Ground-state bootstrap of three planar rotors with cosine coupling

The angles φⱼ have period 2π, and nⱼ = −i ∂/∂φⱼ has no cut-off. H = n₁² + n₂² + n₃² + V, with
  V = −2 cos 2φ₁ − 2 cos(φ₁ + φ₃) − cos(φ₁ − φ₂) − 2 cos 2φ₂ − 2 cos 2φ₃.
Bound the ground energy E₀ on both sides.

Bounds are rounded outwards (lower ones down, upper ones up). Gaps and growth factors come from the printed numbers.

The ground state is invariant under (φ₁, φ₂, φ₃) → (−φ₁, −φ₂, −φ₃) and (φ₁, φ₂, φ₃) → (φ₁ + π, φ₂ + π, φ₃ + π). For an angle θ, write i[H, θ] = 2κm with [θ, m] = i, and V′ = i[m, V]. The stationarity of m sin tθ is the recursion 2κt⟨m cos tθ m⟩ = ⟨V′ sin tθ⟩ − ½κt³⟨cos tθ⟩. For instance, at t = 1:
  θ = 2φ₁: κ = 4, m = 0.5n₁, V′ = 2 sin 2φ₁ + sin(φ₁ + φ₃) + 0.5 sin(φ₁ − φ₂)
    ⟨m cos θ m⟩ = (4 − 8⟨cos 2φ₁⟩ + ⟨cos(φ₁ + φ₂)⟩ + 2⟨cos(φ₁ − φ₃)⟩ − 4⟨cos 4φ₁⟩ − 2⟨cos(3φ₁ + φ₃)⟩ − ⟨cos(3φ₁ − φ₂)⟩)/32
  θ = φ₁ + φ₃: κ = 2, m = 0.5n₁ + 0.5n₃, V′ = 2 sin 2φ₁ + 2 sin(φ₁ + φ₃) + 0.5 sin(φ₁ − φ₂) + 2 sin 2φ₃
    ⟨m cos θ m⟩ = (4 − 4⟨cos(φ₁ + φ₃)⟩ + 8⟨cos(φ₁ − φ₃)⟩ + ⟨cos(φ₂ + φ₃)⟩ − 4⟨cos(3φ₁ + φ₃)⟩ − 4⟨cos(2φ₁ + 2φ₃)⟩ − ⟨cos(2φ₁ − φ₂ + φ₃)⟩ − 4⟨cos(φ₁ + 3φ₃)⟩)/16
  θ = φ₁ − φ₂: κ = 2, m = 0.5n₁ − 0.5n₂, V′ = 2 sin 2φ₁ + sin(φ₁ + φ₃) + sin(φ₁ − φ₂) − 2 sin 2φ₂
    ⟨m cos θ m⟩ = 0.125 + 0.5⟨cos(φ₁ + φ₂)⟩ − 0.25⟨cos(φ₁ − φ₂)⟩ + 0.125⟨cos(φ₂ + φ₃)⟩ − 0.25⟨cos(3φ₁ − φ₂)⟩ − 0.125⟨cos(2φ₁ − φ₂ + φ₃)⟩ − 0.125⟨cos(2φ₁ − 2φ₂)⟩ − 0.25⟨cos(φ₁ − 3φ₂)⟩

For a real periodic F, H is the local energy ε = (H exp F)/exp F plus a positive form in the operators ∂ⱼ − ∂ⱼF. Take
  F = 0.37 cos 2φ₁ + 0.27 cos(φ₁ + φ₃) + 0.14 cos(φ₁ − φ₂) + 0.36 cos 2φ₂ + 0.37 cos 2φ₃
  ∂₁F = −0.74 sin 2φ₁ − 0.27 sin(φ₁ + φ₃) − 0.14 sin(φ₁ − φ₂)
  ∂₂F = 0.14 sin(φ₁ − φ₂) − 0.72 sin 2φ₂
  ∂₃F = −0.27 sin(φ₁ + φ₃) − 0.74 sin 2φ₃
  ε = −0.8993 − 0.52 cos 2φ₁ − 0.2044 cos(φ₁ + φ₂) − 1.46 cos(φ₁ + φ₃) − 0.3996 cos(φ₁ − φ₃) − 0.72 cos(φ₁ − φ₂) − 0.56 cos 2φ₂ − 0.0378 cos(φ₂ + φ₃) − 0.52 cos 2φ₃ + 0.2738 cos 4φ₁ + 0.1998 cos(3φ₁ + φ₃) + 0.1036 cos(3φ₁ − φ₂) + 0.0729 cos(2φ₁ + 2φ₃) + 0.0378 cos(2φ₁ − φ₂ + φ₃) + 0.0196 cos(2φ₁ − 2φ₂) + 0.1998 cos(φ₁ + 3φ₃) + 0.1008 cos(φ₁ − 3φ₂) + 0.2592 cos 4φ₂ + 0.2738 cos 4φ₃
A sum of squares proves ε ≥ −4.3, so E₀ ≥ −4.3.

At level L, an operator O combines products of up to L of V's exponentials, and of up to L − 1 with one nⱼ. Every state has ⟨O†O⟩ ≥ 0, and the ground state is stationary and has ⟨O†[H, O]⟩ ≥ 0 too. The least and greatest ⟨H⟩ that they allow bound E₀, by exactly checked semidefinite duals. The gap is from the lower bound to the best trial energy, relative to the energy gained from V, −E₀ ≈ 3.11.

L | operators | lower, from ⟨O†O⟩ alone | lower | upper | gap | seconds
1 | 14 | −3.79 | −3.65 | none | 0.17 | 0.1
2 | 86 | −3.155 | −3.136 | 1.23 | 0.0074 | 28

Trial states give E₀ ≤ −3.072 (a product state) and E₀ ≤ −3.113 (all |nⱼ| ≤ 9). With constraints left out at level 2:

restriction | lower | distance from the best trial energy grows by
⟨O†[H, O]⟩ ≥ 0 only at level 1, stationarity kept | −3.151 | ×1.7
no new operator uses φ₁ + φ₃ | −3.179 | ×2.9
no new operator uses 2φ₂ | −3.178 | ×2.8

The constraints bound other means too. The last two columns are uncertified.

mean of | certified at level 2, with ⟨H⟩ ≤ the trial energy | an optimum of ⟨O†O⟩ ≥ 0 at level 1 | product state
cos(φ₁ − φ₂) | [0.670, 0.754] | 0.68 | 0.72
cos(φ₁ + φ₃) | [0.740, 0.778] | 0.78 | 0.75
cos 2φ₁ | [0.552, 0.583] | 0.56 | 0.58
cos 2φ₂ | [0.487, 0.539] | 0.57 | 0.52

Second-order perturbation theory gives −2.750, which is provably too high. The harmonic approximation min V + ½Σω, with min V ≈ −9 and ω ≈ 4, 4.31, 5.05, gives −2.32, which is provably too high.